Density-matrix bounds for the butatriene radical cation (H₂CCCCH₂⁺) as the C1–C2 bond stretches, (5e, 5o)

The model geometry is D2, with these bond lengths in Å: C1–C2, C3–C4 1.33; C2–C3 1.27; C1–H1, C1–H2, C4–H3, C4–H4 1.09. Angles: C1–C2–C3 180°, C2–C3–C4 180°, H1–C1–C2 121°. Dihedrals: H1–C1–C4–H3 −141°, H2–C1–C4–H3 39°. From there C1–C2 is set to r = 1.1, 1.33, 1.6, 1.9, 2.3, 2.7 and 3.3 Å, the pieces moving rigidly. At each point H is the Coulomb Hamiltonian of 5 electrons in the 5 natural orbitals of a ²B CASSCF/6-31G solution, with 11 inner orbitals (8 a, 3 b) kept full. This finite model is defined by its integrals in double precision, and its lower bounds say nothing about the continuum.

Orbitals at 1.33 Å (C2 labels; main atomic weights):
1 (a): σ(C1–C2); C1 2p 39%, C2 2p 31%
2 (b): π(C1–C2, C2–C3); C2 2p 54%, C1 2p 27%
3 (b): nonbonding; C3 2p 32%, C1 2p 24%, C4 2p 24%
4 (b): π*(C1–C2); C1 2p 48%, C2 2p 41%
5 (a): σ*(C1–C2); C2 2s 33%, C1 2p 30%, C1 2s 21%

E(r) is H's lowest doublet eigenvalue, in millihartree (mEh) from −153.344 hartree. The correlation energy will mean its depth below Φ, the high-spin determinant of these orbitals with most weight in that state. How do the lower bounds hold up along this path, and what do they prove about its shape?

Energy bounds are rounded outwards (lower ones down, upper ones up). The gaps and percentages that follow come from the printed numbers, and are rounded up where marked ≤.

⟨H⟩ is linear in the one- and two-electron density matrices (the moments), so its minimum under conditions that every state obeys is a lower bound, here certified in interval arithmetic. The minimizing moments are called the optimum. With annihilators a, occupations n = a†a and their total N, ⟨B†B⟩ ≥ 0 for any linear combination B of monomials aa (D), a†a† (Q) or a†a (G). For aaa (T1) or a†aa (T2), the three-electron terms cancel in ⟨B†B + BB†⟩ ≥ 0. With S_z = S = 1/2, the sum rules are ⟨X(N↑ − 3)⟩ = ⟨X(N↓ − 2)⟩ = ⟨XS₊⟩ = 0 for X = 1 or a†a.

Full CI gives the trial state Ψ (²B), which is numerically exact, so the gaps below are the lower bounds' own slack.
r | natural occupations | weight of Φ | correlation energy | E ≤
1.1 Å | 1.99 1.96 1.00 0.04 0.01 | 0.98 | 39.2 | 41.795
1.33 Å | 1.98 1.94 1.00 0.06 0.02 | 0.95 | 53.8 | −53.739
1.6 Å | 1.97 1.92 1.00 0.08 0.03 | 0.94 | 54.7 | −22.395
1.9 Å | 1.94 1.92 1.00 0.08 0.06 | 0.93 | 63.4 | 34.749
2.3 Å | 1.91 1.88 1.00 0.12 0.09 | 0.89 | 77.8 | 101.072
2.7 Å | 1.91 1.75 1.00 0.25 0.10 | 0.81 | 102 | 147.556
3.3 Å | 1.89 1.34 1.00 0.66 0.11 | 0.54 | 190 | 179.469
At 3.3 Å, Φ is a poor reference. It may lie well above the Hartree–Fock determinant, which would make the relative gaps there look smaller.

Lower bounds, with each gap as a share of the correlation energy:
r | DQ | DQG | DQG+T1 | DQG+T1+T2
1.1 Å | −20.2 (158%) | 40.884 (2.3%) | 41.638 (0.40%) | 41.793 (≤ 0.0052%)
1.33 Å | −148.5 (176%) | −55.612 (3.5%) | −54.104 (0.68%) | −53.762 (0.043%)
1.6 Å | −109.2 (159%) | −25.45 (5.6%) | −22.673 (0.51%) | −22.444 (0.090%)
1.9 Å | −115.3 (237%) | 30.84 (6.2%) | 34.410 (0.53%) | 34.675 (0.12%)
2.3 Å | −160 (336%) | 96.04 (6.5%) | 100.580 (0.63%) | 100.949 (0.16%)
2.7 Å | −217 (357%) | 140.33 (7.1%) | 146.904 (0.64%) | 147.404 (0.15%)
3.3 Å | −318 (262%) | 170.76 (4.6%) | 179.069 (0.21%) | 179.396 (0.038%)
mean seconds | 0.08 | 0.2 | 0.3 | 1.1

Next is the DQG optimum, uncertified. An eigenvalue is the least value of a condition's mean square over B with coefficients of norm 1 (– if above −10⁻⁵).
r | DQG gap | largest difference from Ψ's occupations | T1 eigenvalue | T2 eigenvalue | gap closed by T1
1.1 Å | 0.911 | 0.0018 | −0.00098 | −0.0014 | 83%
1.33 Å | 1.873 | 0.0046 | −0.0025 | −0.0035 | 81%
1.6 Å | 3.055 | 0.0045 | −0.0041 | −0.0060 | 91%
1.9 Å | 3.909 | 0.0057 | −0.0062 | −0.010 | 91%
2.3 Å | 5.032 | 0.013 | −0.011 | −0.017 | 90%
2.7 Å | 7.226 | 0.026 | −0.020 | −0.029 | 91%
3.3 Å | 8.709 | 0.052 | −0.037 | −0.038 | 95%

At 1.33 Å, Ψ has the leading weights |22100⟩ 0.949, |21110⟩ 0.018, |20120⟩ 0.015 (digits are occupations of that point's natural orbitals, in order). The DQG optimum violates T2, for example on orbitals 1 [σ(C1–C2)], 4 [π*(C1–C2)] and 5 [σ*(C1–C2)]. Take B₁ = a†₄↑a₅↓a₁↑ and B₂ = a†₄↓a₅↓a₁↓ (braces are anticommutators).
rounded mean of | Ψ | DQG
{B₁†, B₁} = n₁↑(1−n₄↑)n₅↓ + (1−n₁↑)n₄↑(1−n₅↓) = n₄↑ − n₁↑n₄↑ + n₁↑n₅↓ − n₄↑n₅↓ | 0.0025 | 0.0011
{B₂†, B₂} = n₁↓(1−n₄↓)n₅↓ + (1−n₁↓)n₄↓(1−n₅↓) | 0.0013 | 0.0008
{B₁†, B₂} = −[n₅↓ + (1−n₅↓)]a†₁↑a†₄↓a₄↑a₁↓ = −a†₁↑a†₄↓a₄↑a₁↓ | −0.0013 | −0.0019
In the last column the cross term's size exceeds the Cauchy–Schwarz limit √(0.0011×0.0008) = 0.0009. For B = B₁ + B₂, ⟨B†B + BB†⟩ = 0.0011 + 0.0008 − 2×0.0019 = −0.0019, against 0.0012 in Ψ. Alone, this 2×2 block gives E ≥ −55.566, closing 2.5% of the gap.

That optimum also violates T1, for example on orbitals 1 [σ(C1–C2)], 4 [π*(C1–C2)] and 5 [σ*(C1–C2)]. Take B₁ = a₅↑a₄↑a₁↓ and B₂ = a₅↑a₄↓a₁↑.
rounded mean of | Ψ | DQG
{B₁†, B₁} = n₁↓n₄↑n₅↑ + (1−n₁↓)(1−n₄↑)(1−n₅↑) = 1 − n₁↓ − n₄↑ − n₅↑ + n₁↓n₄↑ + n₁↓n₅↑ + n₄↑n₅↑ | 0.0021 | 0.0012
{B₂†, B₂} = n₁↑n₄↓n₅↑ + (1−n₁↑)(1−n₄↓)(1−n₅↑) | 0.0010 | 0.0011
{B₁†, B₂} = [n₅↑ + (1−n₅↑)]a†₁↓a†₄↑a₄↓a₁↑ = a†₁↓a†₄↑a₄↓a₁↑ | 0.0013 | 0.0019
In the last column the cross term's size exceeds the Cauchy–Schwarz limit √(0.0012×0.0011) = 0.0011. For B = B₁ − B₂, ⟨B†B + BB†⟩ = 0.0012 + 0.0011 − 2×0.0019 = −0.0015, against 0.0005 in Ψ. Alone, this 2×2 block gives E ≥ −55.594, closing 1.0% of the gap.

At 3.3 Å, where the DQG gap is largest in mEh, Ψ has the leading weights |22100⟩ 0.542, |20120⟩ 0.217, |21110⟩ 0.175. The DQG optimum violates T1, for example on orbitals 1 [π(C2–C3)], 2 [σ(C1–C2)], 4 [σ*(C1–C2)] and 5 [π*(C2–C3)]. Take B₁ = a₄↓a₁↓a₁↑ and B₂ = a₅↓a₂↑a₁↓.
rounded mean of | Ψ | DQG
{B₁†, B₁} = n₁↑n₁↓n₄↓ + (1−n₁↑)(1−n₁↓)(1−n₄↓) = 1 − n₁↑ − n₁↓ − n₄↓ + n₁↑n₁↓ + n₁↑n₄↓ + n₁↓n₄↓ | 0.275 | 0.267
{B₂†, B₂} = n₁↓n₂↑n₅↓ + (1−n₁↓)(1−n₂↑)(1−n₅↓) | 0.015 | −0.005
{B₁†, B₂} = −[n₁↓ + (1−n₁↓)]a†₁↑a†₄↓a₅↓a₂↑ = −a†₁↑a†₄↓a₅↓a₂↑ | −0.058 | −0.063
The last column's −0.005 for B₂ is already impossible, and the cross term makes it worse. For B = B₁ + 3B₂, ⟨B†B + BB†⟩ = 0.267 − 9×0.005 − 6×0.063 = −0.156, against 0.062 in Ψ. Alone, this 2×2 block gives E ≥ 171.17, closing 4.7% of the gap.

That optimum also violates T2, for example on orbitals 3 [C1 2p] and 5 [π*(C2–C3)]. For B = a†₅↓a₃↓a₃↑, {B†, B} = n₃↑n₃↓(1−n₅↓) + (1−n₃↑)(1−n₃↓)n₅↓ = n₅↓ + n₃↑n₃↓ − n₃↑n₅↓ − n₃↓n₅↓ has the rounded mean 0.000 in Ψ, but −0.020 in that optimum. Alone, this inequality gives E ≥ 170.88, closing 1.4% of the gap.

One point's lower bound and another's upper bound enclose E(3.3 Å) − E(1.33 Å), which the trial energies put at 233.208.
conditions | at least | at most | width over that
DQG | 170.76 − (−53.739) = 224.499 | 179.469 − (−55.612) = 235.081 | 4.5%
DQG+T1 | 179.069 − (−53.739) = 232.808 | 179.469 − (−54.104) = 233.573 | 0.33%
DQG+T1+T2 | 179.396 − (−53.739) = 233.135 | 179.469 − (−53.762) = 233.231 | 0.041%
DQG proves that 1.33 Å is the lowest of these points in this orbital space, whereas DQ cannot rule out 1.6 Å, 1.9 Å, 2.3 Å, 2.7 Å or 3.3 Å.